Does a stack of four dielectric layers reflect at every angle up to 90°?

An infinite stack of period 1 has thicknesses d = 0.1, 0.4, 0.3 and 0.2 and permittivities ε = 20, 4, 2 and 5. Let ν be the period over the vacuum wavelength, and λ = (2πν)². Light that has angle θ in vacuum obeys −(p u′)′ = λ w u, with p = 1 and w = ε − sin²θ for TE waves, or p = 1/ε and w = 1 − sin²θ/ε for TM waves. The first gap runs from ν₁ to ν₂. Is any frequency in it for both polarizations and all θ ≤ 90°?

Bounds are rounded outwards (lower ones down, upper ones up). Percentages come from the printed numbers.

As θ grows w falls, so by min–max every edge rises, and only ν₂ at 0° and ν₁ at 90° matter. At 0° the two polarizations have the same bands, so start there with TE. The edges are the two lowest antiperiodic eigenvalues λⱼ = 1/xⱼ, and by Hadamard's theorem the period's transfer matrix has (2 + tr T)/4 = Π(1 − λxⱼ). A layer with r = d/p, m = wd and φ² = λrm multiplies (u, pu′) by [[cos φ, r sin φ/φ], [−λm sin φ/φ, cos φ]]. The running product T is a power series with exact rational coefficients, shown here cut short and rounded:

through layer | r | m | T₁₁ | T₁₂ | T₂₁ | T₂₂
1 | 0.1 | 2 | 1 − 0.1λ + 0.0016667λ² | 0.1 − 0.0033333λ | −2λ + 0.066667λ² | 1 − 0.1λ + 0.0016667λ²
2 | 0.4 | 1.6 | 1 − 1.22λ + 0.16273λ² | 0.5 − 0.118λ | −3.6λ + 1.0373λ² | 1 − 0.58λ + 0.073133λ²
3 | 0.3 | 0.6 | 1 − 2.39λ + 0.61748λ² | 0.8 − 0.346λ | −4.2λ + 2.1113λ² | 1 − 0.97λ + 0.20648λ²
4 | 0.2 | 1 | 1 − 3.33λ + 1.3084λ² | 1 − 0.62667λ | −5.2λ + 4.9547λ² | 1 − 1.87λ + 0.67782λ²

The full, unrounded product has
(2 + tr T)/4 ≈ 1 − 1.3 λ + 0.4965583 λ² − 0.07482168 λ³ + 0.006012218 λ⁴ − 0.0003001199 λ⁵ + …

The xⱼ are the Green's operator's eigenvalues, all positive, and Newton's identities give its traces sₙ = Σ xⱼⁿ:
s₁ = Σr Σm/4 = 1×5.2/4 = 1.3
s₂ ≈ 1.3 s₁ − 0.4965583 × 2 ≈ 0.6968834
s₃ ≈ 1.3 s₂ − 0.4965583 s₁ + 0.07482168 × 3 ≈ 0.4848877
s₄ ≈ 1.3 s₃ − 0.4965583 s₂ + 0.07482168 s₁ − 0.006012218 × 4 ≈ 0.3575301
s₅ ≈ 1.3 s₄ − 0.4965583 s₃ + 0.07482168 s₂ − 0.006012218 s₁ + 0.0003001199 × 5 ≈ 0.2698408

Since x₁ ≤ s₁, ν₁ ≥ 0.139 (Lyapunov, Krein). The ratio sₙ/sₙ₋₁ bounds x₁ from below, being a weighted mean of the xⱼ. Likewise the roots of (s₃ − xs₂)(s₅ − xs₄) = (s₄ − xs₃)² are Ritz values, and bound x₁ and x₂ from below. From these s₂ to s₅, x² − 1.04593x + 0.214712 ≈ 0, so x₁ ≥ 0.76541 and x₂ ≥ 0.280. Each leaves less of s₅ for the other: x₁⁵ + x₂⁵ ≤ s₅, with x₂ ≤ x₁, gives x₁ ≤ 0.76854 and x₂ ≤ 0.373. The exact traces confirm all four. Without rounding, in terms of ν = 1/(2π√x), and ending at other traces, against a true gap of about 0.1005 (uncertified, from the roots of 2 + tr T):

last trace | ν₁ | ν₂ | share of the gap proved
1 | ≥ 0.139 | ≥ 0.197 | none
2 | [0.174, 0.218] | ≥ 0.207 | none
3 | [0.179, 0.191] | ≥ 0.218 | 26.9%
4 | [0.1810, 0.1842] | [0.233, 0.442] | 48.6%
5 | [0.18154, 0.18192] | [0.260, 0.301] | 77.7%
6 | [0.181642, 0.181670] | [0.2769, 0.2850] | 94.8%
7 | [0.1816503, 0.1816523] | [0.2811, 0.2827] | 99.0%
8 | [0.1816508, 0.1816511] | [0.28198, 0.28224] | 99.8%
9 | [0.1816509, 0.1816510] | [0.282121, 0.282166] | 99.97%

For TM at 90°:

through layer | r | m | T₁₁ | T₁₂ | T₂₁ | T₂₂
1 | 2 | 0.095 | 1 − 0.095λ + 0.0015042λ² | 2 − 0.063333λ | −0.095λ + 0.0030083λ² | 1 − 0.095λ + 0.0015042λ²
2 | 1.6 | 0.3 | 1 − 0.487λ + 0.0508775λ² | 3.6 − 0.82333λ | −0.395λ + 0.078308λ² | 1 − 0.935λ + 0.10090λ²
3 | 0.6 | 0.15 | 1 − 0.769λ + 0.12367λ² | 4.2 − 1.5553λ | −0.545λ + 0.17138λ² | 1 − 1.52λ + 0.27492λ²
4 | 1 | 0.16 | 1 − 1.394λ + 0.37217λ² | 5.2 − 3.438λ | −0.705λ + 0.34229λ² | 1 − 2.272λ + 0.66436λ²

The full, unrounded product has
(2 + tr T)/4 ≈ 1 − 0.9165 λ + 0.2591325 λ² − 0.02900052 λ³ + 0.001733823 λ⁴ − 6.444751×10⁻⁵ λ⁵ + …

s₁ = Σr Σm/4 = 5.2×0.705/4 = 0.9165
s₂ ≈ 0.9165 s₁ − 0.2591325 × 2 ≈ 0.3217073
s₃ ≈ 0.9165 s₂ − 0.2591325 s₁ + 0.02900052 × 3 ≈ 0.1443514
s₄ ≈ 0.9165 s₃ − 0.2591325 s₂ + 0.02900052 s₁ − 0.001733823 × 4 ≈ 0.06857693
s₅ ≈ 0.9165 s₄ − 0.2591325 s₃ + 0.02900052 s₂ − 0.001733823 s₁ + 6.444751×10⁻⁵ × 5 ≈ 0.03350748

From these s₂ to s₅, x² − 0.719083x + 0.109490 ≈ 0, so x₁ ≥ 0.50018 and x₂ ≥ 0.218. Then x₁ ≤ 0.50553 and x₂ ≤ 0.295. The exact traces confirm all four. Without rounding, in terms of ν = 1/(2π√x), and ending at other traces, against a true gap of about 0.09161:

last trace | ν₁ | ν₂ | share of the gap proved
1 | ≥ 0.166 | ≥ 0.235 | none
2 | [0.211, 0.269] | ≥ 0.251 | none
3 | [0.219, 0.238] | ≥ 0.258 | 21.8%
4 | [0.2225, 0.2294] | [0.269, 0.536] | 43.2%
5 | [0.2238, 0.2251] | [0.293, 0.341] | 74.1%
6 | [0.22419, 0.22430] | [0.3105, 0.3192] | 94.1%
7 | [0.2242284, 0.2242366] | [0.3149, 0.3164] | 99.0%
8 | [0.2242310, 0.2242318] | [0.31570, 0.31593] | 99.8%
9 | [0.2242313, 0.2242314] | [0.315824, 0.315858] | 99.98%

So ν₁ at 90° lies in [0.2242313, 0.2242314] for TM, and nine traces likewise put it in [0.1943, 0.1944] for TE, against [0.282121, 0.282166] for ν₂ at 0°. Hence 0.2242314 < ν < 0.282121 is in the gap throughout, which is 58% of the gap proved at 0°.